A particle in a polyomino of 14 squares with one partition

· A B C D ·
· E F G H I
J K L M N ·

A to N are unit squares. A wall of zero thickness stands between K and L. Bound the lowest eigenvalue λ of the continuum −∇² in the lettered region, with ψ = 0 on its walls. How much does λ rise when one square is removed?

Bounds, including those on each rise, are rounded outwards (lower ones down, upper ones up). Gaps and rises come from the printed bounds.

Enlarging the region lowers λ, so the enclosing 6×3 box gives λ ≥ π²(1/36 + 1/9) ≥ 1.370. Rounding it into a disc of the same area 14 also lowers it (Faber–Krahn), so λ ≥ 2.4048²π/14 ≥ 1.297. Along a wall-to-wall chord of length ℓ, the kinetic energy is at least π²/ℓ² per unit probability. Summed over the axis-parallel chords through a point, 1/ℓ² is 1/25 + 1/9 = 34/225 in E, F, G and H; 1/16 + 1/9 = 25/144 in A, B, C and D; 1/9 + 1/9 = 2/9 in L, M and N; 1/9 + 1/4 = 13/36 in K; 1/25 + 1 = 26/25 in I; 1/4 + 1 = 5/4 in J. So λ ≥ 34π²/225 ≥ 1.491.

The inscribed 3×3 rectangle BCDFGHLMN gives λ ≤ 2π²/9 ≤ 2.194. A better trial state mixes the normalized ground states of two rectangles, each extended by zero: u₁ on BCDFGHLMN (3×3, level 2.194) and u₂ on ABCDEFGH (4×2, level 3.085). Where they overlap, (∫uᵢuⱼ, ∫∇uᵢ·∇uⱼ) is (0.722, 1.24) for u₁u₂. These are rounded to the safe side, and ψ = 10u₁ + 3u₂ has ∫ψ² ≥ 152.32 and ∫|∇ψ|² ≤ 321.565, so λ ≤ 2.112.

Hersch's method gives each shared edge its own number p, and adds p∫ψ² over that edge to the energy on one side and −p∫ψ² on the other, which changes nothing in total. Each square then separates into intervals with these Robin coefficients at their ends (∞ at walls), and λ is at least the lowest square's level. The table gives each interval's two coefficients and its ground state, with rounded constants and coordinates measured within the square, and adds up the exact levels, each rounded down.

square | x ends: ground state | y ends: ground state | level ≥
A | (∞, −0.86): sin(0.639x) | (−0.49, ∞): sin(1.18(1−y)) | 0.408 + 1.382 = 1.790
B | (0.86, −0.12): cos(0.712x − 0.88) | (−0.53, ∞): sin(1.13(1−y)) | 0.507 + 1.284 = 1.791
C | (0.12, 0.53): cos(0.763x − 0.16) | (−0.56, ∞): sin(1.10(1−y)) | 0.582 + 1.209 = 1.791
D | (−0.53, ∞): sin(1.13(1−x)) | (−0.82, ∞): sin(0.722(1−y)) | 1.284 + 0.520 = 1.804
E | (∞, −1.01): sinh(0.173x) | (2.1, 0.49): sin(1.35y + 0.57) | −0.031 + 1.818 = 1.787
F | (1.01, −0.22): sin(0.668x + 0.58) | (1.05, 0.53): cos(1.16y − 0.73) | 0.446 + 1.351 = 1.797
G | (0.22, 0.58): cos(0.851x − 0.25) | (0.61, 0.56): cos(1.03y − 0.53) | 0.724 + 1.063 = 1.787
H | (−0.58, 2.86): sin(0.591(1−x) + 0.20) | (0.82, 0.82): cos(1.20y − 0.60) | 0.349 + 1.438 = 1.787
I | (−2.86, ∞): sinh(2.84(1−x)) | (∞, ∞): sin(πy) | −8.069 + 9.869 = 1.800
J | (∞, −2.86): sinh(2.84x) | (∞, ∞): sin(πy) | −8.069 + 9.869 = 1.800
K | (2.86, ∞): sin(2.44(1−x)) | (∞, −2.1): sinh(2.03y) | 5.934 − 4.116 = 1.818
L | (∞, −0.24): sin(1.40x) | (∞, −1.05): sinh(0.389y) | 1.963 − 0.152 = 1.811
M | (0.24, 0.53): cos(0.841x − 0.28) | (∞, −0.61): sin(1.04y) | 0.706 + 1.082 = 1.788
N | (−0.53, ∞): sin(1.13(1−x)) | (∞, −0.82): sin(0.722y) | 1.284 + 0.520 = 1.804

Hence λ ≥ 1.787, set by E, G and H. Subdividing tightens this. Each row below uses the optimal p on its grid for the lower bound, and Rayleigh–Ritz with piecewise biquadratic functions for the upper one. Graded parts grow as 1:3:5:… from both ends.

parts per side | numbers p | functions | lower | upper | gap/upper | time
1 | 18 | 37 | 1.792 | 1.899 | 5.6% | 10 ms
2 equal | 92 | 185 | 1.820 | 1.884 | 3.4% | 20 ms
4 equal | 408 | 817 | 1.843 | 1.877 | 1.8% | 50 ms
8 equal | 1712 | 3425 | 1.856 | 1.874 | 0.96% | 0.3 s
8 graded | 1712 | 3425 | 1.8638 | 1.8712 | 0.40% | 0.2 s
16 graded | 7008 | 14017 | 1.8683 | 1.8706 | 0.12% | 0.8 s

The certificate's 1.787 closes 78% of the gap between the chords' 1.491 and the upper bound 1.8706.

Removing a square can only raise λ. The same method encloses the new level, here for seven of the squares, favouring the well-occupied ones, beside the (uncertified) probability that each held before. Rises are measured from [1.8683, 1.8706].

removed | probability | lower | upper | rise
A | 1.3% | 2.025 | 2.029 | 8.2% to 8.7%
C | 10% | 3.012 | 3.026 | 61% to 62%
F | 19% | 3.144 | 3.152 | 68% to 69%
G | 30% | 4.193 | 4.212 | 124% to 126%
L | 3.9% | 2.423 | 2.429 | 29% to 31%
M | 9.1% | 2.764 | 2.773 | 47% to 49%
N | 2.9% | 2.230 | 2.237 | 19% to 20%